The best shape of cluster for the two-orbital Kanamori model on the simple cubic lattice at n = 2

Spin-½ electrons move on an infinite three-dimensional lattice. Each site i also has a second orbital, labelled i′. The bond vectors, in the lattice basis, are (1,0,0), (0,1,0), (0,0,1). Each site has six bonds.

  H = Σ_bonds [−t T_ij − t′ T_i′j′] + Σ_sites [(U/2) q_i² + (U₂/2) q_i′² + U′ q_i q_i′ − J_H(2 S_i·S_i′ + (1/2) q_i q_i′ − P_ii′)],

with T_ij = Σ_σ (c†_iσ c_jσ + h.c.), q_i = n_i − 1, S_i the spin at i and P_ij = c†_i↑ c†_i↓ c_j↓ c_j↑ + h.c. Here t = 1, t′ = 0.5, U = 4, U₂ = 4, U′ = 2 and J_H = 1. There are n = 2 electrons per site, and e is the ground-state energy per site.

Which of these clusters of four sites gives the highest lower bound on e? Sites are named by position, so 100 is the site at (1,0,0).
  (a) 000 001 010 101
  (b) 000 001 010 100
  (c) 000 001 010 011

Bounds are rounded outwards (lower ones down, upper ones up). Gaps come from the printed numbers.

Averaging a ground state over the lattice's symmetries keeps its energy and gives equivalent terms equal means. So if a cluster operator h has the same total coefficient, for each type of term, as one cell of H, then e = ⟨h⟩, which is at least the lowest level λ of h over all sectors of particle number and Sᶻ. Particle–hole symmetry makes a chemical potential unnecessary. A cluster's means refer to the lowest state of h, or to a mixture if there are several. A cell has three bonds, so with the sites numbered as listed, equal weights are:
cluster | bonds | shape | weight of a bond | of a site
(a) | 12 13 24 | path | 1 | 1/4
(b) | 12 13 14 | star | 1 | 1/4
(c) | 12 13 24 34 | 4-ring | 3/4 | 1/4

Upper bounds come from trial states. Uncorrelated sites, filled at random so as to minimize just the on-site terms, have energy −0.5. A Hartree–Fock state in a doubled cell (local spins up to 0.45 per orbital, hardly any net spin) gives e ≤ −1.7195. Separate rods holding 1/2 of the bonds, in matrix-product states of bond dimension 50, give e ≤ −1.2082. A gap is the distance from a lower bound to −1.7195, relative to the energy −0.5 + 1.7195 = 1.2195 gained over the uncorrelated sites.

N lists the particle numbers in one optimal mixture, with uncertified probabilities.
cluster | equal weights | optimized weights | gap | N | seconds
(a) | −5.1023 | −4.7101 | 245% | 8 | 7
(b) | −4.2481 | −3.7178 | 164% | 8 | 26
(c) | −3.5426 | −3.5426 | 149% | 8 | 3

Cluster (c) is best either way. Here a cluster with more bonds always gives the better optimized bound. Reweighting helps (b) most, by 0.5303.

The weights of (a) round to
  h = −1.5 T_12 − 1.5(T_13 + T_24)/2 − 0.75 T_1′2′ − 0.75(T_1′3′ + T_2′4′)/2 + 0.88(P_11′ + P_22′)/2 + 0.12(P_33′ + P_44′)/2 − 1.81(S_1·S_1′ + S_2·S_2′)/2 − 0.19(S_3·S_3′ + S_4·S_4′)/2 + 1.77(q_1² + q_2²)/2 + 0.23(q_3² + q_4²)/2 + 1.79(q_1′² + q_2′²)/2 + 0.21(q_3′² + q_4′²)/2 + 1.3(q_1 q_1′ + q_2 q_2′)/2 + 0.2(q_3 q_3′ + q_4 q_4′)/2.
With 0, 1, 2, … electrons the lowest levels are about 5.50, 2.28, −0.31, −2.14, −3.42, −3.90, −4.31, −4.54, −4.710, −4.54, −4.31, −3.90, −3.42, −2.14, −0.31, 2.28, 5.50. The proved minimum gives e ≥ −4.7102. A separate certificate, not shown, has less rounded coefficients, and its own minimum over all particle numbers gives −4.7101.

The weights of (b) round to
  h = −3(T_12 + T_13 + T_14)/3 − 1.5(T_1′2′ + T_1′3′ + T_1′4′)/3 + P_11′ − 2 S_1·S_1′ + 2 q_1² + 1.87 q_1′² + 0.13(q_2′² + q_3′² + q_4′²)/3 + 1.36 q_1 q_1′ + 0.14(q_2 q_2′ + q_3 q_3′ + q_4 q_4′)/3.
The levels are about 5.50, 1.40, −1.40, −2.86, −3.60, −3.66, −3.717, −3.720, −3.721, −3.720, −3.717, −3.66, −3.60, −2.86, −1.40, 1.40, 5.50. The proved minimum gives e ≥ −3.7208. A separate certificate with less rounded coefficients gives −3.7178.

For (c) the weights round to
  h = −3(T_12 + T_13 + T_24 + T_34)/4 − 1.5(T_1′2′ + T_1′3′ + T_2′4′ + T_3′4′)/4 + (P_11′ + P_22′ + P_33′ + P_44′)/4 − 2(S_1·S_1′ + S_2·S_2′ + S_3·S_3′ + S_4·S_4′)/4 + 2(q_1² + q_2² + q_3² + q_4²)/4 + 2(q_1′² + q_2′² + q_3′² + q_4′²)/4 + 1.5(q_1 q_1′ + q_2 q_2′ + q_3 q_3′ + q_4 q_4′)/4.
The levels are about 5.50, 3.12, 0.95, −0.51, −1.79, −2.29, −2.80, −3.16, −3.543, −3.16, −2.80, −2.29, −1.79, −0.51, 0.95, 3.12, 5.50. The proved minimum gives e ≥ −3.5426.

The gap 1.8231 of (c) splits among the terms of H by the difference of their uncertified means:
term | coefficient per site | mean in the bound | in the best trial state | part of the gap
T_ij | −3 | 0.9529 | 0.5200 | 1.299
T_i′j′ | −1.5 | 0.8641 | 0.3559 | 0.762
q_i² | 2 | 0.2626 | 0.2438 | −0.038
q_i′² | 2 | 0.1862 | 0.1030 | −0.166
q_i q_i′ | 1.5 | −0.0140 | 0.0000 | 0.021
S_i·S_i′ | −2 | 0.1286 | 0.1595 | −0.062
P_ii′ | 1 | −0.0071 | 0.0000 | 0.007

Two shapes can share H, each adding its own λ. Pairing (c) with (b) gives −3.5410. No other pair was tried.

Result: −3.5410 ≤ e ≤ −1.7195, a gap of 149%. The lower bound comes from pairing (c) with (b), by a separate certificate that is not shown.

With U, U₂, U′ and J_H tripled, the optimized bounds become (a) −3.4060, (b) −2.8949 and (c) −3.1378, so now (b) is best.